A particle in a convex hexagon

The vertices are A(1, 0), B(2, 0), C(3, 2), D(1, 3), E(0, 2) and F(0, 1). Bound the lowest eigenvalue λ of the continuum −∇² with hard walls.

Bounds are rounded outwards (lower ones down, upper ones up), and mean energies are rounded up. Gaps and errors come from the printed bounds.

Each side has a linear function d that vanishes on it, and a point's distance from it is d/|∇d|.

side | function | length | value at (3/2, 3/2) | length/distance
AB | d₁ = y | 1 | 3/2 | 2/3
BC | d₂ = y + 4 − 2x | √5 | 5/2 | 2
CD | d₃ = 7 − x − 2y | √5 | 5/2 | 2
DE | d₄ = x + 2 − y | √2 | 2 | 1
EF | d₅ = x | 1 | 3/2 | 2/3
FA | d₆ = x + y − 1 | √2 | 2 | 1

The area is S = 6, the perimeter P = 9.3006, and the last column adds up to Q = 7.3333. As d₂ + 3d₃ + 5d₆ = 20, the inradius is R ≤ 20/(√5 + 3√5 + 5√2) ≤ 1.249. With j = 2.4048255… the first zero of J₀, the classical inequalities for convex regions give:

name | inequality | bound
Hersch | λ ≥ (π/2R)² | 1.581
Makai | λ ≥ (πP/4S)² | 1.482
Faber–Krahn | λ ≥ πj²/S | 3.028
Pólya–Szegő | λ ≤ j²Q/2S | 3.535
Pólya | λ ≤ (πP/2S)² | 5.929

Next, |∇ψ|² = (1/5)(∂xψ + 2∂yψ)² + (1/5)(2∂xψ − ∂yψ)². The longest chords in these directions are (6/5)×(1, 2) (between A and (11/5, 12/5)) and (6/5)×(2, −1) (between E and (12/5, 4/5)). On a chord t×v, the squared derivative along v costs at least π²/t², so λ ≥ π²(5/36 + 5/36) ≥ 2.741.

Barta's bound is the infimum of −∇²φ/φ for a positive φ. With φ = d₁^0.3 d₂^0.9 d₃^0.9 d₄^0.5 d₅^0.4 d₆^0.7 that ratio is

0.21/d₁² + 0.45/d₂² + 0.45/d₃² + 0.5/d₄² + 0.24/d₅² + 0.42/d₆² − 0.54/(d₁d₂) + 1.08/(d₁d₃) + 0.3/(d₁d₄) − 0.42/(d₁d₆) + 2.7/(d₂d₄) + 1.44/(d₂d₅) + 1.26/(d₂d₆) − 0.9/(d₃d₄) + 0.72/(d₃d₅) + 3.78/(d₃d₆) − 0.4/(d₄d₅) − 0.56/(d₅d₆).

Exact Bernstein coefficients on 9 triangles show it to be at least 2.24. At (1.3, 1.4), where d = (1.4, 2.8, 2.9, 1.9, 1.3, 1.7), it is 2.255. This bound is below Faber–Krahn's.

Crouzeix–Raviart elements prove λ₂ ≥ 7.72, so Temple's bound is mean − variance/(7.72 − mean). The trial states are d₁d₂d₃d₄d₅d₆ times a polynomial. The mean energy and variance below belong to the polynomial that is best for Temple, and Rayleigh's upper bound has its own.

degree | terms | mean | variance | Temple | Rayleigh | gap/Rayleigh | time
0 | 1 | 3.954 | 6.193 | 2.309 | 3.954 | 42% | 9 ms
1 | 3 | 3.4567 | 2.621 | 2.841 | 3.344 | 15% | 10 ms
2 | 6 | 3.8935 | 3.741 | 2.915 | 3.243 | 10% | 10 ms
4 | 15 | 3.966 | 3.541 | 3.022 | 3.186 | 5.1% | 20 ms
6 | 28 | 3.7992 | 2.93 | 3.051 | 3.174 | 3.9% | 40 ms
8 | 45 | 3.688 | 2.495 | 3.069 | 3.1705 | 3.2% | 50 ms

Lehmann–Goerisch with 526 quintic finite-element functions gives 3.168318 ≤ λ ≤ 3.168327. Measured from the latter, Temple's error at degree 8 is about 46 times Rayleigh's. At F, with 135.0°, ψ grows as r^1.33, but these polynomials as r².